The Se–O midpoint density in HSeOH from density matrices under an energy cap

HSeOH is a chain H–Se–O–H′ with dihedral angle τ (0° is cis), with z pointing from Se to O and H in the yz plane on the +y side. It has Se–H = 1.49 Å, Se–O = 1.83 Å, O–H′ = 0.97 Å, ∠HSeO = 97°, ∠H′OSe = 106° and τ = 91°. Ĥ is the Coulomb Hamiltonian of 10 electrons (34 more are frozen) in 8 orbitals: 18a² 19a² 20a² 21a² 22a² of Hartree–Fock (RHF) in cc-pVDZ, and the 3 virtual combinations closest to the STO-3G space. Its rounded integrals define a finite-basis problem, not the continuum one. Energies are in mEh, with totals counted from E(RHF) = −2475.803 Eh. The Fock levels are 18a −664 (65% on O), 19a −576 (52% on O), 20a −529 (75% on O), 21a −453 (43% on Se), 22a −354 (94% on Se), 23a 230 (64% on Se), 24a 331 and 25a 564 (61% on H′). Percentages are uncertified weights of orbitals on atoms and, below, of vectors in excitations i → a of the RHF determinant (only the largest are listed).

ψ is the lowest of 1176 ¹A states (in C₁), and A is the Se–O midpoint density, the density of all electrons halfway between those nuclei (in a₀⁻³). Operators are projected on these states. Enclose ⟨A⟩ in ψ by semidefinite programs over the 1108 elements of the one- and two-electron density matrices, given the electron number N, the spin S and an upper bound U on the energy. Bounds are rounded outwards. Widths are taken from the printed bounds; other table entries, intermediate steps and diagnostics use unrounded values.

The one-electron matrix of A has the rounded eigenvalues 0 (×7), 0.0514, and the frozen electrons add 0.0708. Filling the unrounded ones from either end with 5 pairs gives A₋ = 0.07 ≤ A ≤ A₊ = 0.174. Shell by shell, RHF gives 0.07078 (frozen electrons) + 2×0.00811 (18a) + 2×0.00833 (19a) + 2×0.01972 (20a) + 2×0.00183 (21a) + 2×0.00025 (22a) ≈ 0.1473. Every state has ⟨O†O⟩ ≥ 0 for O ~ aa (D), a†a† (Q) and a†a (G), and ⟨O†O + OO†⟩ ≥ 0 for aaa (T1). For O ~ a†a that keep its spin and spatial symmetry, the eigenstate ψ also obeys 28 Brillouin equations ⟨[Ĥ, O]⟩ = 0 (B) and, being the lowest, stability, ⟨[O†, [Ĥ, O]]⟩ ≥ 0 (St). So ⟨A⟩ lies between the extremes of A over all density matrices that pass these tests and have ⟨Ĥ⟩ ≤ U; no gap is needed. With U = −50.65, from full CI, verified dual solutions give these intervals, whose widths are in units of 0.000485, the distance from RHF's 0.147281 to the uncertified true 0.146796:
conditions | largest block | seconds | energy ≥ | ⟨A⟩ | width
D and occupations ≤ 2 | 36 | 1.4 | −5403 | [0.070, 0.174] | 210
DQ | 36 | 2.2 | −441 | [0.101, 0.174] | 150
DQG | 64 | 4.6 | −54.9 | [0.1417, 0.1512] | 20
DQG + B | 64 | 4.9 | −54.9 | [0.1453, 0.1477] | 4.9
DQG + T1 | 168 | 13 | −52.7 | [0.1434, 0.1500] | 14
DQG + T1 + B | 168 | 11 | −52.7 | [0.1461, 0.1474] | 2.7

B removes 75% of the DQG width. It cannot raise the energy bound, since the relaxed set is closed under orbital rotations. T1 takes the distance from that bound to U from 4.25 to 2.05, for which a square-root law predicts a width of 0.0095×√(2.05/4.25) ≈ 0.0066; it is 0.0066. Keeping occupations between 0 and 2, DQG + B gives [0.1450, 0.1479] without D, [0.1437, 0.1507] without Q and [0.106, 0.174] without G.

On states of this N and S, with the squares O†O sorted by O's spin, the DQG certificates read, with rounded multipliers, A − 0.1417 ⪰ 0.000597(U − Ĥ) + squares, whose mean in ψ includes 62% from singlet G, 14% from triplet G and 12% from singlet Q; and 0.1512 − A ⪰ 0.000531(U − Ĥ) + squares, whose mean in ψ includes 63% from singlet G, 13% from triplet G and 12% from singlet Q. DQG's extreme one-electron density matrices (uncertified) differ most in:
element | of A | at the minimum | in ψ | at the maximum
20a–23a | 0.0148 | −0.071 | 0.010 | 0.078
19a–23a | 0.0096 | −0.013 | 0.032 | 0.075
18a–23a | 0.0095 | −0.056 | −0.015 | 0.024
19a–24a | 0.0037 | −0.035 | −0.0001 | 0.025
The minimum has |⟨[Ĥ, O]⟩| = 99 for the rotation of 20a into 23a, and a violated doublet T1 condition, led by a(21a) a(23a) a(24a). The maximum has |⟨[Ĥ, O]⟩| = 99 for the rotation of 20a into 23a, and a violated doublet T1 condition, led by a(18a) a(21a) a(25a).

Looser caps give these intervals, beside the extremes over genuine states under the same cap:
cap U | all ¹A states (uncertified) | DQG | DQG + B | DQG + B + St
none | – | [0.070, 0.174] | [0.070, 0.174] | [0.094, 0.174]
0 (RHF) | [0.129, 0.161] | [0.127, 0.162] | [0.139, 0.153] | [0.139, 0.153]
−49.0 (CISD) | [0.1438, 0.1497] | [0.140, 0.152] | [0.1450, 0.1479] | [0.1450, 0.1479]
−50.65 (full CI) | [0.14658, 0.14701] | [0.1417, 0.1512] | [0.1453, 0.1477] | [0.1453, 0.1477]

Under the RHF and CISD caps, DQG + B gives a narrower interval than perfect knowledge of which density matrices belong to states would. With no cap, B and St leave 77% of DQG's interval, and B alone 100%. Every interval contains the RHF value, 0.14728, so the direction of the correlation shift is not decided.